The one-dimensional exponential model of [Li–He]³⁺

Two electrons on a continuous line repel by w(r) = exp(−r/2), in atomic units. Fixed nuclei of charges 3 and 2 at x = −3 and 3 attract each with v(x) = −3 exp(−|x + 3|/2) − 2 exp(−|x − 3|/2). E is the lowest singlet, and E′ the second singlet. Nuclear repulsion is not included.

Bounds, including those on v and orbital energies, are rounded outwards (lower ones down, upper ones up). Gaps come from the printed numbers.

Cutting the line at ±9 with Neumann conditions can only lower E, and v ≥ −0.155 outside. With one or two electrons out there, their repulsion dropped and the rest bounded as below, the energy is at least −2.179 − 0.155 = −2.334 or −2 × 0.155 = −0.310. So a lower bound for |x| < 9 holds on the whole line, up to −2.334.

At the nuclei, v(−3) = −3 − 2 exp(−3) = −3.100 and v(3) = −3 exp(−3) − 2 = −2.149. Inside the cuts, orbitals 1 to 5 have energies of at least −2.179, −1.478, −1.234, −0.891, −0.661. Dropping w gives E ≥ −2 × 2.179 = −4.358.

A preliminary trial state gives E ≤ −3.67. Bazley's inequality w ≥ P[P(w + c)⁻¹P]⁻¹P − c holds for any projection P and shift c > 0. If P keeps the orbital products with energy under the cutoff −3.67 + c, all others stay at or above −3.67, and a finite matrix gives the bound. For the orbitals (1,1) alone, ⟨w⟩ ≈ 0.703 would become 1/0.7266 − 0.7 ≈ 0.676 at c = 0.7. The cutoff −2.97 keeps (1,1), (1,2), (1,3) and (1,4), where 1/(w + 0.7) ≈ [[0.727, −0.007, 0.014, 0.041], [−0.007, 1.304, 0.051, 0.039], [0.014, 0.051, 0.820, 0.102], [0.041, 0.039, 0.102, 1.086]]. From unrounded entries and orbital energies, H becomes [[−3.678, 0.010, −0.017, −0.051], [0.010, −3.587, −0.045, −0.024], [−0.017, −0.045, −2.875, −0.114], [−0.051, −0.024, −0.114, −2.835]], which gives −3.683. The best trial state's main configurations in the first eight orbitals have these uncertified weights.
orbitals | energy | in that matrix's lowest state | in the best trial state
(1,1) | −2 × 2.179 = −4.358 | 0.9903 | 0.9806
(1,2) | −2.179 − 1.478 = −3.657 | 0.0052 | 0.0062
(1,4) | −2.179 − 0.891 = −3.070 | 0.0038 | 0.0042
(1,5) | −2.179 − 0.661 = −2.840 | left out | 0.0035
(3,3) | −2 × 1.234 = −2.468 | left out | 0.0027
(1,3) | −2.179 − 1.234 = −3.413 | 0.0007 | 0.0007
(3,4) | −1.234 − 0.891 = −2.125 | left out | 0.0003
all others | – | under 0.0005 | 0.0018

Rayleigh–Ritz with walls at ±9 gives upper bounds, and gaps are relative to w's effect, 0.684.
c | cutoff | Neumann states | lower | upper | gap | time
0.7 | −2.97 | 4 | −3.683 | −3.660 | 3.4% | 70 ms
1.5 | −2.17 | 12 | −3.6758 | −3.6699 | 0.86% | 70 ms
3 | −0.67 | 43 | −3.6742 | −3.6727 | 0.22% | 80 ms
10 | 6.33 | 239 | −3.673618 | −3.673523 | 0.014% | 0.20 s
30 | 26.33 | 772 | −3.6735838 | −3.6735740 | 0.0014% | 1.6 s
So −3.6735838 ≤ E ≤ −3.6735740. Removing one electron leaves [Li–He]⁴⁺ in [−2.17870, −2.17869], costing 1.4948740 to 1.4948938.

The same method encloses the other state.
state | bound without w (inside the cuts) | main orbitals and weight | lower | upper | minus E
second singlet | −3.657 | (1,2), 99% | −3.590199 | −3.590184 | [0.0833750, 0.0833998]

Moving the two nuclei gives:
distance | nuclear repulsion | that plus E | E′ − E
5 | 6w(5) = 0.4925 | [−3.33354, −3.33351] | [0.09947, 0.09952]
5.5 | 6w(5.5) = 0.3836 | [−3.35535, −3.35532] | [0.08797, 0.08802]
6 | 6w(6) = 0.29872241 | [−3.3748614, −3.3748515] | [0.0833750, 0.0833998]
6.5 | 6w(6.5) = 0.2326 | [−3.39123, −3.39120] | [0.08133, 0.08137]
7.5 | 6w(7.5) = 0.1411 | [−3.41508, −3.41503] | [0.07949, 0.07956]
The total falls at each step outwards.